Weighted cluster bounds for the extended Hubbard model on a two-dimensional net with triangles, four-rings and three sites per cell at n = 1/3

Spin-½ electrons move on an infinite two-dimensional lattice with sites A, B and C in each cell. Each cell's bonds, with the far end's cell offset in brackets, are of five types:
  α: A–B
  β: A–C, B–C(0,1)
  γ: A–B(1,0)
  δ: A–A(1,1), B–B(1,1)
  ζ: B–A(1,1)
Coordination numbers are 6 for A and B, and 2 for C.

  H = Σ_bonds [−t T_ij + V n_i n_j] + Σ_sites U d_i,

with T_ij = Σ_σ (c†_iσ c_jσ + h.c.), n_i = n_i↑ + n_i↓ and d_i = n_i↑ n_i↓. Here t = 1, V = 3 and U = 6. There are n = 1/3 electrons per site, or 1 per cell, and e is the ground-state energy per site. How well do clusters of 2 to 7 sites bound e from below?

Bounds are rounded outwards (lower ones down, upper ones up), and levels are rounded down unless marked “about”; a tiny safety margin can shift even round values. Unless stated otherwise, gaps and percentages come from the printed numbers.

Single bonds. Sharing each site's terms equally among its bonds writes H − μ Σ n_i, with μ = −3.5, as a sum of two-site operators h.
  α, 1 per cell (1 = A, 2 = B): h = −T_12 + 3 n_1 n_2 + (d_1 + d_2) + (7/12)(n_1 + n_2). With N = 0 to 4 electrons the lowest levels are 0, −5/12, 19/6 − √5 ≥ 0.9305, 7.75 and 49/3.
  β, 2 per cell (1 = A, 2 = C): h = −T_12 + 3 n_1 n_2 + d_1 + 3 d_2 + (7/12) n_1 + 1.75 n_2. The levels are 0, 7/6 − (1/12)√193 ≥ 0.0089, 1.5708, 11.5 − (1/12)√505 ≥ 9.6273 and 62/3.
  γ, 1 per cell (1 = A, 2 = B): the same h as α.
  δ, 2 per cell (1 = A, 2 = A): the same h as α.
  ζ, 1 per cell (1 = B, 2 = A): the same h as α.
A cell has ⟨Σ n_i⟩ = 1, so e ≥ [−0.4167 + 2 × (0) − 0.4167 + 2 × (−0.4167) − 0.4167 − 3.5]/3 ≥ −1.8612.

Upper bounds come from trial states. Uncorrelated sites, filled at random so as to minimize just the on-site terms, have energy 7/9. A Hartree–Fock state in a doubled cell (local spins up to 0.29, hardly any net spin) gives e ≤ −0.4994. Separate strips holding 17/21 of the bonds, in matrix-product states of bond dimension 120, give e ≤ −0.4902. A gap is the distance from a lower bound to −0.4994, relative to the energy 7/9 + 0.4994 ≈ 1.2772 gained over the uncorrelated sites.

Anderson's clusters. Averaging a ground state over the lattice's symmetries keeps its energy and gives equivalent terms equal means. The equivalent sites are A ~ B. So if a cluster operator h has the same total coefficient, for each type of term, as one cell of H − μ Σ n_i, then 3e − μ = ⟨h⟩, which is at least the lowest level λ of h over all sectors of particle number and Sᶻ. Each bound has its own best μ, and a cluster's means refer to a mixture of the lowest states of h with the right density. Several clusters (I, II, …) may share h, and then their λ add. In equal sharing, each of them counts once for every symmetric copy that it has per cell. The table gives the lower bound on e when each total is shared equally, and when the shares are optimized. Sites are named by position, so B10 is site B of cell (1,0).
row | sites | shape | bonds | largest sector | equal weights | optimized | gap | seconds
(a) | A00 B00 A11; A00 C00 B10 | triangle; path | 1α 1δ 1ζ; 1β 1γ | 9 | −1.6508 | −1.5556 | 83% | <0.1
(b) | A00 B00 A11 C11; A00 B10 A11 C11 | triangle, one dangling site; 4-ring | 1α 1β 1δ 1ζ; 2β 1γ 1δ | 36 | −1.3045 | −1.2433 | 58% | 0.1
(c) | A00 B00 B10 A11 C11 | triangle, 4-ring | 1α 2β 1γ 1δ 1ζ | 100 | −1.2078 | −1.1590 | 52% | <0.1
(d) | A00 B00 B10 A11 C11 B21 | triangle, three 4-rings | 1α 2β 2γ 2δ 1ζ | 400 | −1.1849 | −1.1185 | 48% | 0.3
(e) | A00 B00 B10 A11 C11 A21 B21 | two triangles, three 4-rings | 2α 2β 2γ 2δ 2ζ | 1225 | −1.0574 | −1.0383 | 42% | 0.5
(f) | A00 B00 A11 B11 C11 B21 A22 | three triangles, two dangling sites | 2α 1β 1γ 3δ 2ζ | 1225 | −1.1302 | −0.9471 | 35% | 4
At equal size, optimized (f) beats (e) despite having fewer bonds.

Number the sites as listed, from 1. Row (a) has bonds α 12, δ 13, ζ 23 in I and β 12, γ 13 in II. Its optimized weights, at μ = −0.33, round to
  h on I = −T_12 − 2 T_13 − T_23 + 2.4 d_1 + 2.4 d_2 + 2.4 d_3 + 3 n_1 n_2 + 6 n_1 n_3 + 3 n_2 n_3 + 0.33 n_1 − 0.67 n_2 + 0.34 n_3.
  h on II = −2 T_12 − T_13 + 2.4 d_1 + 2.4 d_3 + 6 d_2 + 6 n_1 n_2 + 3 n_1 n_3 + 1.33 n_1 − 0.67 n_3 + 0.33 n_2.
With 0, 1, 2, … electrons the lowest levels are about 0.00, −2.667, −2.10, 4.20, 13.53, 32.46, 55.20 on I; 0.00, −1.670, −1.55, 0.62, 6.51, 26.07, 48.78 on II. The proved minima give e ≥ [−2.6667 − 1.6701 − 0.33]/3 = −1.5556.

Row (c) has bonds α 12, β 35 45, γ 13, δ 14, ζ 24. Its optimized weights, at μ = −0.86, round to
  h = −T_12 + 0.4 T_35 − 2.4 T_45 − T_13 − 2 T_14 − T_24 + 5.48 d_1 + 1.96 d_2 + 0.04 d_3 + 4.52 d_4 + 6 d_5 + 3 n_1 n_2 + 3.18 n_3 n_5 + 2.82 n_4 n_5 + 3 n_1 n_3 + 6 n_1 n_4 + 3 n_2 n_4 + 0.45 n_1 + 0.01 n_2 − 0.49 n_3 + 1.75 n_4 + 0.86 n_5.
The levels are about 0.00, −2.616, −2.617, −2.39, −0.80, 4.98, 13.91, 29.46, 48.00, 74.99, 107.16. The proved minimum gives e ≥ [−2.6169 − 0.86]/3 ≥ −1.1590.

Row (f) has bonds α 12 34, β 35, γ 36, δ 13 24 37, ζ 23 47. In its certificate, at μ = 0.75, h is the sum over rows of the coefficient times the average of the operators.
operators | equal share | mean at equal shares (uncertified) | optimized coefficient, rounded
T_ij on α bonds, total −1:
  T_12 | 1/2 | 0.42 | 0.01
  T_34 | 1/2 | 0.63 | −1.01
T_ij on δ bonds, total −2:
  T_13 | 1/3 | 0.51 | −1.01
  T_24 | 1/3 | 0.56 | 0.01
  T_37 | 1/3 | 0.51 | −1
T_ij on ζ bonds, total −1:
  T_23 | 1/2 | 0.63 | −1.01
  T_47 | 1/2 | 0.42 | 0.01
d_i on A and B, total 12:
  d_1 | 1/6 | 0.002 | 0.49
  d_2 | 1/6 | 0.004 | 0.29
  d_3 | 1/6 | 0.08 | 9.94
  d_4 | 1/6 | 0.004 | 0.29
  d_6 | 1/6 | 0.001 | 0.5
  d_7 | 1/6 | 0.002 | 0.49
n_i n_j on α bonds, total 3:
  n_1 n_2 | 1/2 | 0.01 | 0.31
  n_3 n_4 | 1/2 | 0.09 | 2.69
n_i n_j on δ bonds, total 6:
  n_1 n_3 | 1/3 | 0.05 | 2.93
  n_2 n_4 | 1/3 | 0.01 | 0.14
  n_3 n_7 | 1/3 | 0.05 | 2.93
n_i n_j on ζ bonds, total 3:
  n_2 n_3 | 1/2 | 0.09 | 2.69
  n_4 n_7 | 1/2 | 0.01 | 0.31
n_i on A and B, total −1.5:
  n_1 | 1/6 | 0.16 | −0.6
  n_2 | 1/6 | 0.28 | −0.58
  n_3 | 1/6 | 0.50 | 1.42
  n_4 | 1/6 | 0.28 | −0.58
  n_6 | 1/6 | 0.12 | −0.56
  n_7 | 1/6 | 0.16 | −0.6
The terms that leave no choice add −2 T_35 − T_36 + 6 d_5 + 6 n_3 n_5 + 3 n_3 n_6 − 0.75 n_5.
The levels are about 0.00, −2.80, −3.591, −3.43, −3.53, −3.589, −3.592, −3.560, −3.44, −3.10, −2.57, −1.93, 3.24, 45.43, 97.50. The proved minimum gives e ≥ [−3.5917 + 0.75]/3 ≥ −0.9473. A separate certificate, not shown, has less rounded coefficients, and its own minimum over all particle numbers gives −0.9471. Equal weights let ⟨n_3⟩ exceed ⟨n_6⟩ by 0.38, and the optimum brings both to about 0.29.

Reweighting (f) gains 0.1831, or 29% of its gap at equal weights. By the unrounded bounds of separate runs, reweighting only n_i gives 51% of that gain, only n_i n_j gives 48%, only d_i gives 40% and only T_ij gives 15%. Reweighting all but n_i gives 90%, all but n_i n_j gives 78%, all but d_i gives 80% and all but T_ij gives 88%.

The gap 0.4477 of (f) splits among the terms of H by the difference of their uncertified means:
term | coefficient per site | mean in the bound | in the best trial state | part of the gap
T_ij on α bonds | −1/3 | 0.528 | 0.232 | 0.099
T_ij on β bonds | −2/3 | 0.665 | 0.583 | 0.055
T_ij on γ bonds | −1/3 | 0.515 | 0.267 | 0.083
T_ij on δ bonds | −2/3 | 0.516 | 0.244 | 0.181
T_ij on ζ bonds | −1/3 | 0.528 | 0.236 | 0.097
d_i on A and B | 4 | 0.015 | 0.008 | −0.028
d_i on C | 2 | 0.004 | 0.003 | −0.002
n_i n_j on α bonds | 1 | 0.048 | 0.034 | −0.014
n_i n_j on β bonds | 2 | 0.034 | 0.044 | 0.020
n_i n_j on γ bonds | 1 | 0.043 | 0.033 | −0.010
n_i n_j on δ bonds | 2 | 0.044 | 0.034 | −0.020
n_i n_j on ζ bonds | 1 | 0.048 | 0.035 | −0.013

Result: −0.9471 ≤ e ≤ −0.4994, a gap of 35%. The lower bound comes from the separate certificate for row (f).